Moment hierarchy for the spin-1/2 Heisenberg model on the pendant-spin trillium lattice, J = (1, 0.5)

Spins 1/2 sit on the infinite trillium lattice with one extra site hanging from every site. Its 3D cell has eight sites (A1 to A4, B1 to B4), and A2(0,0,−1) is A2 shifted by (0,0,−1) cells. Each cell's 16 bonds form two symmetry classes:
class 1, J₁ = 1: A1–A2, A1–A2(0,0,−1), A1–A3, A1–A3(0,1,0), A1–A4, A1–A4(1,0,0), A2–A3, A2–A3(1,0,0), A2–A4(1,0,1), A2–A4(1,−1,1), A3–A4(0,−1,0), A3–A4(0,−1,1) (making a connected net)
class 2, J₂ = 0.5: A1–B1, A2–B2, A3–B3, A4–B4 (to the pendant sites, making dimers)
H = Σ J Sᵢ·Sⱼ counts each bond once, with ħ = 1. Bound the ground-state energy per site, e.

Bounds and proved ranges are rounded outwards (lower ends down, upper ends up), and a tiny safety margin can shift even round values. Gaps and percentages come from the printed numbers.

Let c₁, c₂ be the means of ⟨S·S⟩ over each class. Then e = 1.5 c₁ + 0.25 c₂. Squares give a first bound. Their four-spin terms cancel by S×S = iS, and an unbonded pair is given its extreme S·S.
Let S be A1's spin, and L₁ the sum over A2, A2(0,0,−1), A3, A3(0,1,0), A4, A4(1,0,0) and L₂ the spin of B1. For U = −3.8 S − 0.5 L₁ − 0.5 L₂ + iS×(0.9 L₁ + L₂) and V = 1.9 + S·(0.9 L₁ + L₂),
  0 ≤ U†·U + V² = 14.44 + 12.35 S·L₁ + 13.2 S·L₂ + 0.8575 L₁² + 1.85 L₁·L₂ + L₂².
On average S·L₁ = 6c₁, S·L₂ = c₂, L₁² ≤ 10.5 + 6c₁, L₁·L₂ ≤ 1.5 and L₂² = 0.75, so 79.245 c₁ + 13.2 c₂ ≥ −26.96875.
Multiplying by 0.01893 gives e ≥ −0.51052 + R, with the remainder R = −0.00011 c₁ + 0.00013 c₂ (rounded away from zero). Since c₁ ≤ 1/4 and c₂ ≥ −3/4, R ≥ −0.00013. So e ≥ −0.5107.

Any state bounds e from above. These repeat a unit along the given cell vectors, perhaps with commuting or disjoint gates on top, so that interval arithmetic can evaluate them on the infinite lattice.
optimized unit | repeated by | e ≤
24 unentangled spins | (1,0,0) (0,1,0) (0,0,3) | −0.25 + 10⁻⁶
24 spins with 48 commuting gates exp(−iθSᶻSᶻ), one a bond, in local axes | (1,0,0) (0,1,0) (0,0,3) | −0.3242
one 16-site cluster | (1,0,0) (0,1,0) (0,0,2) | −0.2948
one 16-site cluster joined by two 4-site gates | (1,0,0) (0,1,0) (0,0,2) | −0.3170

The matrix ⟨P†Q⟩ over any list of operators is positive semidefinite in every state. A ground state averaged over symmetries keeps its energy, so entries can be equated under translations and 24 point operations, and many vanish or coincide by spin symmetries and time reversal. Optimizing over the remaining entries, or moments, is a semidefinite program, whose dual certificate is verified in interval arithmetic. Lists are centred on A1 and B1, with 1 included, and reach is the sum of an operator's sites' distances from the centre, in bonds. For example, with A1, A2, B1 as sites 0 to 2, the matrix's real part, summed over components, includes
P \ Q | S₀ | S₁ | S₂ | iS₀×S₁ | iS₀×S₂
S₀ | 3/4 | c₁ | c₂ | −c₁ | −c₂
S₁ | c₁ | 3/4 | ⟨S₁·S₂⟩ | c₁ | 0
S₂ | c₂ | ⟨S₁·S₂⟩ | 3/4 | 0 | c₂
iS₀×S₁ | −c₁ | c₁ | 0 | 3/8 − (1/2)c₁ | (1/2)⟨S₁·S₂⟩
iS₀×S₂ | −c₂ | 0 | c₂ | (1/2)⟨S₁·S₂⟩ | 3/8 − (1/2)c₂

rung | operators added (how many at each centre) | moments | e ≥ | relative gap to −0.3242 | uncertified c₁, c₂ | seconds
1 | Sᵢ to reach 1 (8+2) | 6 | −0.7501 | 131% | −0.38, −0.75 | <0.1
2 | Sᵢ to reach 2 (38+8) | 39 | −0.7501 | 131% | −0.38, −0.75 | <0.1
3 | Sᵢ·Sⱼ on bonds to reach 4 (67+10) | 154 | −0.5275 | 63% | −0.25, −0.61 | <0.1
4 | Sᵢ×Sⱼ on bonds to reach 4 (67+10) | 382 | −0.4037 | 25% | −0.21, −0.38 | 0.2
5 | rank-2 SᵢSⱼ on bonds to reach 4 (67+10) | 382 | −0.4037 | 25% | −0.21, −0.38 | 0.3
6 | products of spins two steps apart to reach 2 (144+18) | 1320 | −0.3960 | 22% | −0.20, −0.38 | 2
7 | three-spin products to reach 2 (84+0) | 1320 | −0.3880 | 20% | −0.19, −0.40 | 2
8 | three-spin products to reach 4 (324+24) | 4486 | −0.3813 | 18% | −0.19, −0.41 | 36
Rank 2 is the symmetric traceless part of the tensor product, and pairs two steps apart get all three products. Three-spin products live on connected triples, as Sᵢ(Sⱼ·Sₖ) and Sᵢ·(Sⱼ×Sₖ). The levels of a two-arm star require c₁ + c₂ ≥ −1, but rungs 1 and 2 have −1.13 and −1.13. Rung 3 has −0.86.

Starting from rung 7's −0.3880, each group of operators is either dropped or extended by one shell, and the extensions' gains were used to choose rung 8:
operators | e ≥ if dropped | next reach (how many) | moments | e ≥ if extended
Sᵢ | −0.3957 | 3 (110+38) | 1890 | −0.3865
Sᵢ·Sⱼ on bonds | −0.3884 | 5 (157+40) | 1907 | −0.3878
Sᵢ×Sⱼ on bonds | −0.3961 | 5 (157+40) | 2492 | −0.3826
rank-2 SᵢSⱼ on bonds | −0.3880 | 5 (157+40) | 3079 | −0.3880
products of spins two steps apart | −0.3944 | 3 (324+18) | 2744 | −0.3856
three-spin products | −0.3960 | 3 (204+24) | 1320 | −0.3836
Of the extensions that were run, that of Sᵢ×Sⱼ on bonds gains most, 0.0054 or 8.5% of that rung's gap. Adding Sᵢ·Sⱼ on bonds gained 0.2226 at first, but only 0.0004 of that is lost by dropping them now.

Rung 8 raises the −0.5107 worked out above to −0.3813, with a separate certificate that isn't printed. So −0.3813 ≤ e ≤ −0.3242, which is 0.0742 to 0.1313 below the unentangled state's −0.25. Diagonalizing 16 sites with periods (1,1,0) (1,0,1) (0,1,1) gives an uncertified −0.3161, which the upper bound rules out for the infinite lattice. Minimizing and maximizing a mean under rung 7 and e ≤ −0.3242 bounds it too.
symmetry-averaged mean | rung 8, uncertified | best trial state | proved range
c₁ | −0.185 | −0.156 | −0.215 to −0.105
c₂ | −0.413 | −0.360 | −0.663 to −0.007
S·S on A1–B2 (2 steps) | 0.129 | not run | −0.087 to 0.150
S·S on A1–A2(−1,0,0) (2 steps) | 0.016 | not run | −0.089 to 0.109
S·S on A1–B2(−1,0,0) (3 steps) | −0.009 | not run | −0.231 to 0.213
S·S on A1–B2(0,1,0) (3 steps) | −0.003 | not run | ≥ −0.299
S·S on A1–B2(1,0,0) (4 steps) | 0.167 | not run | not run

At other values of the spin S, rung 7 and a state with commuting gates, its repeating unit and angles chosen afresh for each row, give these bounds, beside the rung's uncertified means, all divided by S²:
S | e/S² ≥ | e/S² ≤ | relative gap | c₁ | c₂ | S·S on A1–B2
1 | −1.2811 | −1.1467 | 12% | −0.64 | −1.28 | 0.52
3/2 | −1.1857 | −1.0974 | 8.0% | −0.59 | −1.18 | 0.51
2 | −1.1382 | −1.0729 | 6.1% | −0.57 | −1.14 | 0.51
5/2 | −1.1098 | −1.0582 | 4.9% | −0.56 | −1.11 | 0.51
3 | −1.0910 | −1.0485 | 4.1% | −0.55 | −1.09 | 0.51